Zero-energy scattering off a soft barrier

(a) In three dimensions H = −∇² + V (ħ²/2m = 1), with V = 40/r + 80 for r < 1 and V = 0 beyond. The regular zero-energy solution with ℓ = 2 has the radial part r²(1 − a/r⁵) outside. Enclose a.
(b) As in (a), with V = 40/r + 120 in place of 40/r + 80.

Bounds are rounded outwards (lower ones down, upper ones up). Gaps and percentages come from the rounded numbers as printed.

(a) Write that part as r²f. Then f + Kf = 1, where K takes each rⁿ in Vf to ((n + 7)/5 − rⁿ⁺²)/((n + 2)(n + 7)). K is positive for the product (f, g) = (1/5)∫Vfg r⁶dr, and a = (1, (1 + K)⁻¹1). The Born terms are mₖ = (1, Kᵏ1).

m₀ = (1, 1) = 4/3 + 16/7 = 76/21. As K ≥ 0, a ≤ 76/21 < 3.620.

K1 = 16 − 20r/3 − 40r²/7, so m₁ = (1, K1) = 64/3 + 608/21 − 400/21 − 640/63 = 1328/63. Schwinger's a ≥ 2(1, g) − (g, (1 + K)g) with constant g gives a ≥ m₀²/(m₀ + m₁) = (76/21)²/(1556/63) = 1444/2723 > 0.530.

m₂ = (K1, K1) = 1024/3 + 1024/3 − 35600/63 − 101120/567 + 21760/147 + 25600/539 = 5883824/43659. The same step on m₀ − a = (1, K(1 + K)⁻¹1) gives a ≤ m₀ − m₁²/(m₁ + m₂) = 76/21 − (1328/63)²/(6804128/43659) < 0.768.

So 0.530 ≤ a ≤ 0.768, a gap of 38% of a itself. Numerically (uncertified) a ≈ 0.6251. On the same scale the lower bound misses it by 15%, and the upper bounds 3.620 and 0.768 by 479% and 23%. The partial sums of the Born series Σ(−1)ᵏmₖ are 3.62, −17.5 and 117, and it diverges, since its terms have begun to grow.

(b) m₀ = (1, 1) = 4/3 + 24/7 = 100/21. As K ≥ 0, a ≤ 100/21 < 4.762.

K1 = 20 − 20r/3 − 60r²/7, so m₁ = (1, K1) = 80/3 + 1280/21 − 200/7 − 160/7 = 760/21. Schwinger's a ≥ 2(1, g) − (g, (1 + K)g) with constant g gives a ≥ m₀²/(m₀ + m₁) = (100/21)²/(860/21) = 500/903 > 0.553.

m₂ = (K1, K1) = 1600/3 + 3200/3 − 69200/63 − 131200/189 + 16320/49 + 86400/539 = 4377040/14553. The same step on m₀ − a = (1, K(1 + K)⁻¹1) gives a ≤ m₀ − m₁²/(m₁ + m₂) = 100/21 − (760/21)²/(4903720/14553) < 0.875.

So 0.553 ≤ a ≤ 0.875, a gap of 48% of a itself. Numerically (uncertified) a ≈ 0.6660. On the same scale the lower bound misses it by 17%, and the upper bounds 4.762 and 0.875 by 615% and 31%. The partial sums of the Born series Σ(−1)ᵏmₖ are 4.76, −31.4 and 269, and it diverges, since its terms have begun to grow.